Nine strictly correlated electrons in a dome-shaped cloud with an exponential core

In continuous three-dimensional space, nine electrons have a density ρ that is the sum of a part ∝ exp(−2r), holding 1.5, and a part ∝ (1 − r²/16)^(3/2) for r < 4, holding 7.5. Pairs at distance d repel with w = 1/d. V is the least mean repulsion of any plan, a joint distribution of the 9 positions with density ρ.

Bounds on V are rounded outwards (lower ones down, upper ones up), and percentages come from the printed numbers unless stated otherwise.

A first bound uses only ∫r²ρ = 1.5·3 + 7.5·6 = 49.5. As Σ_{i<j} d² = 9Σ|r_i|² − |Σr_i|², the mean d² of the 36 pairs is at most (1/4)·49.5 = 12.375, and since w is falling and convex in d², V is at least 36 times w at that d²: V ≥ 10.2.

Upper bounds. The mean number N(r) within r is 1, 2, … at r = 1.07, 1.48, 1.81, 2.10, 2.37, 2.63, 2.91, 3.23. Cut ρ into 1800 thin shells of equal weight, deal them into 200 equally likely configurations, optimize each one's angles and rotate it at random. Placing electrons at N(r) = t, 1 + t, 2 + t, … for 0 < t < 1 gives V ≤ 11.7428, the zigzag t, 2 − t, 2 + t, 4 − t, 4 + t, … gives 11.7070, and annealing the deal gives 11.7002 (6 s).

Lower bounds. Suppose w ≥ g = u(r) + u(r′) + Σ_{l≤L} K_l(r, r′) P_l(cos θ) at all radii and mutual angles θ, where each kernel K_l is positive semidefinite. Summed over all pairs and self-pairs, its term is a sum of squared multipole moments, which average at least those of ρ (zero for l > 0). So V ≥ 8∫ρu + ½∬ρρK₀ − ½Σ∫ρK_l(r, r). A semidefinite program finds g in 18 radial splines, and interval arithmetic checks it everywhere, lowering it slightly where needed. Gaps to the best plan are relative to its repulsion:
L | unknowns | V ≥ | gap | time | g at r = r′ = 2.2
0 | 171 | 8.8585 | 24% | 5 s | 0.227
1 | 342 | 11.2577 | 3.8% | 8 s | 0.319 + 0.131 cos θ
2 | 513 | 11.6173 | 0.71% | 10 s | 0.347 + 0.172 cos θ + 0.053 P₂
3 | 684 | 11.6762 | 0.21% | 10 s | 0.363 + 0.200 cos θ + 0.084 P₂ + 0.022 P₃
4 | 855 | 11.6766 | 0.20% | 13 s | 0.362 + 0.200 cos θ + 0.084 P₂ + 0.021 P₃
Terms of g under 0.0005 in size are left out.

So 11.6766 ≤ V ≤ 11.7002. What follows is uncertified. In the best plan, multipole fluctuations account for 4% of the unrounded gap (l = 1), 17% (l = 2) and 4% (l = 3). The rest is any other l, w − g on the plan's pairs, and discretization.

The bound's derivative approximates the Kantorovich potential v = δV/δρ; a trap −v would balance the repulsion. The last three columns are averages over the best plan, for an electron at r and for the count within r:
r | N(r) | ρ | v − v(3.6) | r² × outward force | distance to nearest neighbour | count's variance
0.53 | 0.20 | 0.26 | 1.82 | 0.10 | 1.9 | 0.16
0.85 | 0.60 | 0.18 | 1.68 | 0.38 | 1.9 | 0.24
1.3 | 1.52 | 0.12 | 1.41 | 1.11 | 1.9 | 0.25
1.6 | 2.33 | 0.093 | 1.21 | 1.81 | 2.0 | 0.50
1.9 | 3.29 | 0.075 | 0.998 | 2.52 | 2.2 | 0.34
2.1 | 4.00 | 0.066 | 0.860 | 3.02 | 2.2 | 0.31
2.3 | 4.75 | 0.057 | 0.726 | 3.50 | 2.3 | 0.24
2.6 | 5.88 | 0.044 | 0.534 | 4.16 | 2.4 | 0.63
2.8 | 6.62 | 0.036 | 0.414 | 4.55 | 2.5 | 0.64
3.1 | 7.62 | 0.025 | 0.247 | 5.08 | 2.6 | 0.29
3.4 | 8.39 | 0.014 | 0.0943 | 5.57 | 2.7 | 0.24
3.6 | 8.74 | 0.0082 | 0 | 5.85 | 2.9 | 0.19

How closely the rounded series for g follow w at r = r′ = 2.2 (rounded and not yet lowered, they can slightly exceed it):
θ | w | L = 1 | L = 2 | L = 4
15° | 1.741 | 0.446 | 0.561 | 0.648
30° | 0.878 | 0.432 | 0.529 | 0.595
45° | 0.594 | 0.412 | 0.482 | 0.521
60° | 0.455 | 0.385 | 0.426 | 0.442
75° | 0.373 | 0.353 | 0.370 | 0.373
90° | 0.321 | 0.319 | 0.321 | 0.320
105° | 0.286 | 0.285 | 0.281 | 0.284
120° | 0.262 | 0.254 | 0.254 | 0.261
150° | 0.235 | 0.206 | 0.231 | 0.234
180° | 0.227 | 0.188 | 0.228 | 0.225

Each program's dual is a relaxed pair distribution. In any plan 9 + 2⟨Σ_{i<j} P_l(cos θ)⟩ is a mean square, but these distributions need to keep it nonnegative only for l ≤ L:
l | L = 1 | L = 2 | L = 4 | plan
1 | 0.3 | 0.2 | 0.1 | 0.1
2 | −23 | 0.9 | 1.3 | 0.9
3 | 21 | −13 | 0.4 | 0.2
4 | 27 | 36 | 12 | 14
5 | −3 | 0.3 | 20 | 14
6 | −1.0 | 17 | 6 | 7

Some of the plan's configurations, as radii and angles from the outermost, with their repulsion before rounding:
3.3 at 0°, 2.7 at 140°, 2.7 at 139°, 2.6 at 113°, 2.2 at 77°, 2.1 at 77°, 1.7 at 64°, 1.7 at 64°, 0.41 at 160°: repulsion 11.9
3.7 at 0°, 2.9 at 142°, 2.7 at 127°, 2.4 at 100°, 2.3 at 93°, 1.9 at 73°, 1.7 at 68°, 1.4 at 46°, 0.63 at 176°: repulsion 11.7
3.5 at 0°, 3.1 at 138°, 2.9 at 125°, 2.5 at 102°, 2.3 at 90°, 1.9 at 76°, 1.6 at 66°, 1.3 at 48°, 0.79 at 177°: repulsion 11.7
3.4 at 0°, 3.1 at 137°, 3.0 at 119°, 2.6 at 103°, 2.2 at 89°, 1.9 at 77°, 1.5 at 67°, 1.2 at 48°, 0.91 at 178°: repulsion 11.7
3.3 at 0°, 3.2 at 136°, 2.8 at 110°, 2.8 at 109°, 2.1 at 84°, 2.0 at 83°, 1.4 at 67°, 1.1 at 48°, 1.0 at 178°: repulsion 11.7